Diffusion coefficient of an exclusion process with longer or concerted jumps

Each site of an infinite chain is empty (0) or holds a particle (1). Strings of adjacent sites change at these rates:
0100 ⇌ 0010: 2 both ways
0101 ⇌ 0011: 1 both ways
1100 ⇌ 1010: 1 both ways
1010 ⇌ 0101: 2 both ways
110 ⇌ 011: 1 both ways
In equilibrium the sites are independent, and 0, 1 have probabilities 1/4, 3/4. Particles are conserved, so there is no gap: if nothing else is conserved, hydrodynamics predicts that a wave of small wave number k relaxes at the rate Dk². Bound the Green–Kubo coefficient D.

Bounds are rounded outwards (lower ones down, upper ones up). Percentages come from the printed bounds, and the one after “at least” is rounded down.

The density is 3/4, and the particle number's variance per site is χ = 3/16. By the Varadhan–Spohn formula, Dχ is the infimum of ΣPc(d + δG)². The sum is over the forward moves, of probability P, rate c and particle displacement d, and δG is the change in any weighted count G of local patterns. G = 0 gives Dχ ≤ (3/256)(2) + (9/256) + (9/256) + (9/256)(2)(4) + (9/64)(4) = 15/16, so D ≤ 5.

Upper bounds. Let N count a pattern, with * for any site. Scaling one count optimally removes b²/A, where b = ΣPc·d·δG and A = ΣPc·δG². For G = N(1*11) − N(11*1), the flux Pc, in units of 1/262144, splits by (d, δG) as (1, −1): 7560, (1, 0): 11400, (1, 1): 3672, (1, 2): 1944, (2, −2): 81, (2, −1): 3132, (2, 0): 42606, (2, 1): 8748, (2, 2): 729. The distinct gains from a pattern of up to 4 sites that contains no 0, alone or less its mirror image:
G | b | A | D ≤
N(1*11) | 27/1024 | 621/4096 | 4.976
N(1*11) − N(11*1) | 27/512 | 0.1302 | 4.887

Lower bounds. Take other reversible rates a, of either sign, on the same moves, such that forward minus backward rates in a window equal h(window less its last site) − h(window less its first). Then ΣPa·δG = 0 for every G, and Cauchy–Schwarz gives Dχ ≥ (ΣPad)²/Σ(Pa²/c).
With each rule padded to 4 sites (an odd extra site goes on the right), take a = −1 for 0100→0010, 2 for 0101→0011, 2 for 1100→1010, 5 for 1010→0101, 3 for 1100→0110, 3 for 1101→0111. Then h = −[*1*] + 3[*11] + 2[1*1] + 6[11*] − 5[111], where brackets test a pattern. So Dχ ≥ (339/256)²/(255/128), and D ≥ 4.694.
With each rule padded to 6 sites (an odd extra site goes on the right), take a = 5 for 001000→000100, 3 for 001001→000101, 3 for 101000→100100, 1 for 101001→100101, 7 for 001010→000110, 7 for 001011→000111, 5 for 101010→100110, 5 for 101011→100111, 7 for 011000→010100, 4 for 011001→010101, 8 for 111000→110100, 5 for 111001→110101, 9 for 010100→001010, 12 for 010101→001011, 13 for 110100→101010, 16 for 110101→101011, 9 for 011000→001100, 10 for 011001→001101, 9 for 011010→001110, 9 for 011011→001111, 8 for 111000→101100, 9 for 111001→101101, 8 for 111010→101110, 8 for 111011→101111. Then h = 5[**1**] − 2[**1*1] + 2[**11*] + 2[**111] + 2[*1**1] + 5[*1*1*] + [*1*11] + 11[*11**] + [*11*1] − 7[*111*] − 4[*1111] + 2[1**1*] − 2[1*1**] − 4[1*1*1] + [1*11*] + 4[1*111] + [11*1*] − 3[11*11] + 2[111**] + 3[111*1] − 4[1111*]. So Dχ ≥ (969/256)²/(32691/2048), and D ≥ 4.787.

Optimizing over all patterns, or all such rates, within a window:
sites | independent choices of a | D ≥ | D ≤ | seconds
2 | – | – | 5.000 | <0.01
3 | – | – | 5.000 | <0.01
4 | 3 | 4.700 | 4.887 | <0.01
5 | – | – | 4.879 | 0.02
6 | 8 | 4.792 | 4.8750 | 0.2
7 | – | – | 4.8733 | 0.5
8 | 26 | 4.845 | 4.8728 | 2
10 | 96 | 4.8659 | – | 2

So 4.8659 ≤ D ≤ 4.8728, a width of 0.14% of the upper bound. The uncorrelated estimate G = 0 is too high by at least 2.6%. With the same rates at other densities (a on 8 sites, G on 7):
density | bound from G = 0 | D ≥ | D ≤
1/4 | 4.000 | 3.811 | 3.849
1/2 | 5.000 | 4.687 | 4.755
9/10 | 4.520 | 4.487 | 4.493
27/28 | 4.205 | 4.199 | 4.201